A Delsarte–Yudin test of the harmonic frame {0, 1, 2, 4, 5, 7} modulo 11 as a ground state of −r on ℂP⁵

N = 11 pure states of a system with 6 levels act as classical particles. Unit vectors x and y have the distance r = √(1 − |⟨x,y⟩|²). The energy E sums −r over all 55 pairs, and E₀ is its minimum. The candidate is the states with amplitudes ω^(ja)/√6, where ω = exp(2πi/11), a runs over 0, 1, 2, 4, 5, 7, and j = 0, …, 10.

Bounds are rounded outwards (lower ones down, upper ones up).

Among the a, the differences 1, 2, …, 5 modulo 11 occur 3, 3, 3, 3, 3 times. So |Σ ω^(ja)|² = 3, 3, 3, 3, 3 for j = 1, …, 5, and dividing by 36 gives the squared overlaps.

With t = |⟨x,y⟩|², a pair has f(t) = −(1 − t)^(1/2). The zonal polynomials of ℂP⁵ are P₁ = (6t − 1)/5, P₂ = (28t² − 14t + 1)/15, P₃ = (120t³ − 108t² + 24t − 1)/35, … Decimals are calculated from unrounded values, and then rounded.
t | partners n | f | P₁ | P₂ | P₃
1/12 | 10 | −0.957427108 | −1/10 | 1/540 | 23/2520
So E/N = ½ Σ n f = −4.78713554. The candidate's structure factors S_k = 1 + Σ n P_k are S₁ = 0, S₂ = 55/54, S₃ = 275/252, so it's a 1-design. Any configuration's S_k are sums of squares, and for h = Σ c_k P_k,
2E/N = 11c₀ − h(1) + Σ n (f − h) + Σ_(k≥1) c_k S_k.
A bound needs h ≤ f and c₁, c₂, … ≥ 0.

Equality needs h to touch f at the candidate's value of t, tangentially. That takes degree 1, which the design's strength covers. At t = 1/12, f = −0.957427108 and f′ = 0.522232968, so the tangent is h = −0.913907694 + 0.43519414 P₁. The slack f − h = (t − 1/12)² f⁽²⁾(ξ)/2 is nonnegative, like every derivative of f.

Hence E₀/N ≥ (11c₀ − h(1))/2 ≈ (11 × (−0.913907694) − (−0.478713554))/2. Both slack sums vanish exactly on the candidate, so it is a ground state, and −4.787136 ≤ E₀/N ≤ −4.787135. Newton's products have no negative coefficient on P₁, P₂, …, so the proof works for every f with nonnegative derivatives: the candidate is universally optimal in Cohn and Kumar's sense.